Spin- and valley-polarized electrons in graphene's n = 1 Landau level at ν = 1/7 with Thomas–Fermi repulsion: bounds in the thermodynamic limit

Spin- and valley-polarized electrons are restricted to graphene's n = 1 Landau level of the infinite plane, at filling ν = 1/7. In units of the magnetic length ℓ and e²/ℓ, the potential's Fourier transform is 2πf(q)/q with f = q/(1 + q), the level's form factor is F(q) exp(−q²/4) with F = 1 − (1/4) q², and a uniform background cancels the q = 0 term. Bound e, the least energy per particle of a translation-invariant state.

Bounds are rounded outwards (lower ones down, upper ones up). Gaps come from the printed numbers.

A full level has the exchange energy −X, with X = ½∫ f F² exp(−q²/2) dq ≈ 0.135342 (rounded up), and uniform Hartree–Fock has e₀ = −νX ≈ −0.01933. Fourier components b_G of the local filling add Σ b_G² U(G)/(2ν), where U is the direct minus the exchange potential. These periodic states (the crystals are triangular), averaged over translations, bound e from above. Each shows its first shells with |b_G| > 0.002, with U at the unrounded G, and r collects the other shells and the rounding.
Stripes of wave number 1.3, G ≈ 1.30, 2.60, 3.90: e₀ + (7/2)·[2·0.138²·(−0.127) + 2·0.124²·(−0.084) + 2·0.103²·(−0.022) + r] ≤ −0.047, with r ≈ −0.0001.
Electron crystal, G ≈ 1.02, 1.76, 2.04: e₀ + (7/2)·[6·0.110²·(−0.050) + 6·0.066²·(−0.150) + 6·0.051²·(−0.133) + r] ≤ −0.05483, with r ≈ −0.000517.
Two-electron bubbles, G ≈ 0.72, 1.25, 1.44: e₀ + (7/2)·[6·0.109²·0.104 + 6·0.059²·(−0.117) + 6·0.041²·(−0.145) + r] ≤ −0.010, with r ≈ −0.001.
Three-electron bubbles, G ≈ 0.59, 1.02, 1.18: e₀ + (7/2)·[6·0.109²·0.196 + 6·0.058²·(−0.050) + 6·0.039²·(−0.100) + r] ≤ 0.018, with r ≈ −0.0016.

The pair projector on relative angular momentum m has the Fourier transform 4π L_m(q²) exp(−q²/2), with Laguerre's L_m. A positive-definite interaction costs at least its Hartree energy less its self-energy, which for that projector is ν − (−1)^m per particle. Pairs with even m don't occur, so their energies can be changed freely, and the others can be lowered. So add any pair energies w_m with w_m ≤ 0 for odd m and P(q) = f F² + 2q Σ w_m L_m(q²) ≥ 0 for q ≥ 0. Then e ≥ −X − (6/7) Σ_even w_m + (8/7) Σ_odd w_m.
With w₀, …, w₂ = −0.0951, −0.0456, 0, Σ w_m L_m(x) = −0.1407 + 0.0456 x, at x = q². An exact root count shows P ≥ 0, with a local minimum of 0.00013 at q ≈ 1.53. So e ≥ −0.135342 + (−6/7)·(−0.0951) + (8/7)·(−0.0456) ≥ −0.10595.
With w₀, …, w₈ = −0.17455, −0.08249, −0.04181, −0.0128, −0.0053, −0.00231, −0.00088, −0.00029, 0.00001, Σ w_m L_m(x) = −0.32042 + 0.24449 x − 0.15412 x²/2! + 0.08429 x³/3! − 0.0395 x⁴/4! + 0.01312 x⁵/5! − 0.00263 x⁶/6! + 0.00021 x⁷/7! + 0.00001 x⁸/8!, at x = q². An exact root count shows P ≥ 0, with local minima of 1.4×10⁻⁵ at q ≈ 1.06, 4.8×10⁻⁵ at q ≈ 2.04, 0.0042 at q ≈ 3.11 and 0.15 at q ≈ 4.39. So e ≥ −0.135342 + (−6/7)·(−0.22253) + (8/7)·(−0.09789) ≥ −0.05648.

The table gives nearly the best such bound, with w_m to six places, as more m are used, so its rows are separate certificates that can beat the more coarsely rounded working above. It also describes the dual optimum (uncertified): the rings where P = 0, which carry all its structure factor, and its pairs per particle in each channel, which would be 2/7 without correlations.
m ≤ | e ≥ | gap | first rings, q | pairs, m = 1, 3, … | time
0 | −0.13535 | 227% | – | – | 80 ms
2 | −0.10591 | 144% | 1.53 | 0 | 0.2 s
4 | −0.06260 | 22% | 1.24, 2.69 | 0, 0 | 0.3 s
6 | −0.05769 | 8.1% | 1.12, 2.26, 3.62 | 0, 0, 0 | 0.2 s
8 | −0.05643 | 4.5% | 1.06, 2.04, 3.13 | 0, 0, 0, 0 | 0.3 s
12 | −0.05603 | 3.4% | 1.02, 1.89, 2.78 | 0, 0, 0, 0 | 0.4 s
20 | −0.05602 | 3.4% | 1.02, 1.88, 2.72 | 0, 0, 0, 0 | 0.5 s
32 | −0.05601 | 3.3% | 1.02, 1.78, 2.11 | 0, 0, 0, 0 | 1 s
So −0.05601 ≤ e ≤ −0.05483, with the lower bound from the row m ≤ 32, whose own certificate isn't printed. Gaps are shares of e₀ − (−0.05483) = 0.0355, and include the trial state's error.

Other fillings, with m ≤ 20:
ν | e ≥ | e ≤ | best state tried
1/6 | −0.06382 | −0.06191 | electron crystal
1/4 | −0.08828 | −0.08134 | electron crystal
1/3 | −0.10814 | −0.09275 | electron crystal
2/5 | −0.11997 | −0.09782 | electron crystal
1/2 | −0.13213 | −0.10217 | electron crystal